Error bounds on the dipole moment μ_z of SnF₂

SnF₂ lies in the yz plane, with z pointing from Sn along the bisector of its two equal bonds. It has Sn–F = 1.96 Å and ∠FSnF = 96°. Ĥ is the Coulomb Hamiltonian of 10 electrons (30 more are frozen) in 9 orbitals: 8a₁² 3b₁² 2a₂² 6b₂² 9a₁² of Hartree–Fock (RHF) in def2-TZVP (whose core potential replaces a further 28 electrons, not counted in the labels), and the span of their 4 most occupied MP2 natural virtuals. Its rounded integrals define a finite-basis problem, not the continuum one. Energies are in mEh, with totals counted from E(RHF) = −412.405 Eh. The Fock levels are 8a₁ −603, 3b₁ −597, 2a₂ −584, 6b₂ −577, 9a₁ −420, 4b₁ 514, 7b₂ 680, 10a₁ 815 and 3a₂ 1245. Percentages are uncertified weights of vectors in excitations i → a of the RHF determinant (only the largest are listed).

ψ is the lowest of 1368 ¹A₁ states (in C₂v), and A is the dipole moment μ_z, Σqz over all charges q, about the centre of nuclear charge (in D). Operators are projected on these states. Enclose ⟨A⟩ in ψ from the means E, a and standard deviations σ, Δ of Ĥ, A in trial states φ: configuration interaction truncated by excitation rank. A sharp floor under the second level may be used. Bounds are rounded outwards. Widths are taken from the printed bounds; other table entries, intermediate steps and diagnostics use unrounded values.

As an exception, ratios quoted in the text come from the printed numbers. Bounds on sin θ and the margin after ± are rounded up, and the worst-case cos θ down.

The one-electron matrix of A has the rounded eigenvalues −4.62, −4.57, −4.56, −4.48, −4.27, −4.07, −1.17, −0.38, 3.48, and the frozen electrons add 25.33. Filling the unrounded ones from either end with 5 pairs gives A₋ = −19.7 ≤ A ≤ A₊ = 12.6. Shell by shell, RHF gives 25.334 (frozen electrons) − 2×4.335 (8a₁) − 2×4.403 (3b₁) − 2×4.514 (2a₂) − 2×4.482 (6b₂) + 2×2.952 (9a₁) ≈ −4.23. The determinant's Δ² = 2×1.47² (9a₁ → 10a₁) + 2×0.726² (3b₁ → 4b₁) + 2×0.277² (8a₁ → 10a₁) + 2×0.214² (2a₂ → 3a₂) + … ≈ 2.38², and its σ² = 437² is 13% 3b₁ 2a₂ → 4b₁ 3a₂, 10% 3b₁ 6b₂ → 10a₁ 3a₂ and 9.5% 2a₂ 6b₂ → 4b₁ 10a₁. The second ¹A₁ level (74% 3b₁ → 4b₁), rounded down, is β = 714. A verified Cholesky factorization of Ĥ − β plus a rank-one term proves that only ψ lies below it (this step needs the whole matrix, and is not timed below).

Write ψ = φ cos θ + χ sin θ, with χ ⊥ φ. Any admixture of levels above β adds to the spread of φ's energy, so (Temple, Eckart) tan θ ≤ σ/(β − E), which for CISD is 108.7/(714 + 73.7): at worst, sin θ = 0.1368 and cos θ = 0.9905. If B ⪰ 0 has mean b in φ, Cauchy–Schwarz gives ⟨B⟩ ≥ ⟨ψ|B|φ⟩²/b ≥ (b cos θ − Δ sin θ)²/b for a positive bracket (Weinhold). Here a = −4.08 and Δ = 2.418. For B = A + 19.7 the bracket is 15.62×0.9905 − 2.418×0.1368 = 15.14, so ⟨A⟩ ≥ −19.7 + 15.14²/15.62 ≈ −5.1. For B = 12.6 − A the bracket is 16.68×0.9905 − 2.418×0.1368 = 16.19, so ⟨A⟩ ≤ 12.6 − 16.19²/16.68 ≈ −3.1. Without Δ, the bound a ± (A₊ − A₋) sin θ = −4.08 ± 4.42 is 4.4 times as wide.

The same steps for each trial state, with the milliseconds taken to find it, give:
φ | dimension | ms | E | σ | a | Δ | sin θ ≤ | lower | upper
RHF | 1 | <0.1 | 0.0 | 437 | −4.23 | 2.38 | 0.522 | −10.5 | 2.4
CISD | 66 | 0.3 | −73.7 | 109 | −4.08 | 2.42 | 0.137 | −5.1 | −3.1
CISDT | 276 | 3 | −74.7 | 88.1 | −4.09 | 2.42 | 0.111 | −4.9 | −3.3
CISDTQ | 717 | 33 | −76.3 | 15.9 | −4.08 | 2.43 | 0.0202 | −4.19 | −3.97
CISDTQ5 | 1116 | 130 | −76.3 | 9.36 | −4.08 | 2.43 | 0.0119 | −4.15 | −4.02
CISDTQ56 | 1322 | 200 | −76.3 | 1.03 | −4.081 | 2.43 | 0.00131 | −4.087 | −4.074

The RHF value, −4.2289, is first excluded by CISDTQ, and CISDTQ56 proves that correlation in this space raises ⟨A⟩ by 0.141 to 0.155 D. ⟨A⟩ is negative, as CISD is the first to prove. The width at CISDTQ56 is 8.8% of 0.148, the distance from RHF's −4.229 to the uncertified true −4.081.

Diagonalization (uncertified) gives E₀ = −76.31 and ⟨A⟩ = −4.0805, and locates the slack. For some of the trial states, the table compares the bound on sin θ that an exact E₀ would allow with the true value, and then shows what the error χ is made of and how much it changes ⟨A⟩:
φ | E − E₀ | Eckart's √((E − E₀)/(β − E₀)) | true sin θ | χ | unsigned cosine of χ and (A − a)φ | linear term, sin 2θ ⟨χ, Aφ⟩ | ⟨A⟩ − a
CISD | 2.7 | 0.058 | 0.026 | 52% quadruples | 0.043 | −0.0054 | −0.0019
CISDT | 1.6 | 0.046 | 0.019 | 93% quadruples | 0.080 | 0.0075 | 0.0097
CISDTQ | 0.040 | 0.0072 | 0.0026 | 70% 5-fold excitations | 0.013 | −0.00017 | −0.00012
CISDTQ5 | 0.013 | 0.0040 | 0.0014 | 97% 6-fold excitations | 0.017 | 0.00011 | 0.00013
CISDTQ56 | 0.00013 | 0.00041 | 0.00013 | 82% 7-fold excitations | 0.0020 | −1.3×10⁻⁶ | −1.2×10⁻⁶

At CISDT, the bound on sin θ is 5.8 times the truth: it allows for an error only 790 above E₀, while the root-mean-square excitation is 4550. For CISDT, (A − a)φ is 88% singles and χ mainly quadruples, and taking the two as parallel overstates the linear term 12-fold.

With CISDTQ56's sin θ ≤ 0.00131, other observables are bounded too:
observable | range | RHF | a | Δ | lower | upper
kinetic energy, ½Σp² over the 10 active electrons (in Eh) | [11.2, 50.1] | 26.806 | 26.634 | 5.87 | 26.618 | 26.650
number of promoted electrons, the total occupation of the orbitals that RHF leaves empty | [0, 8] | 0 | 0.0639 | 0.356 | 0.0629 | 0.0648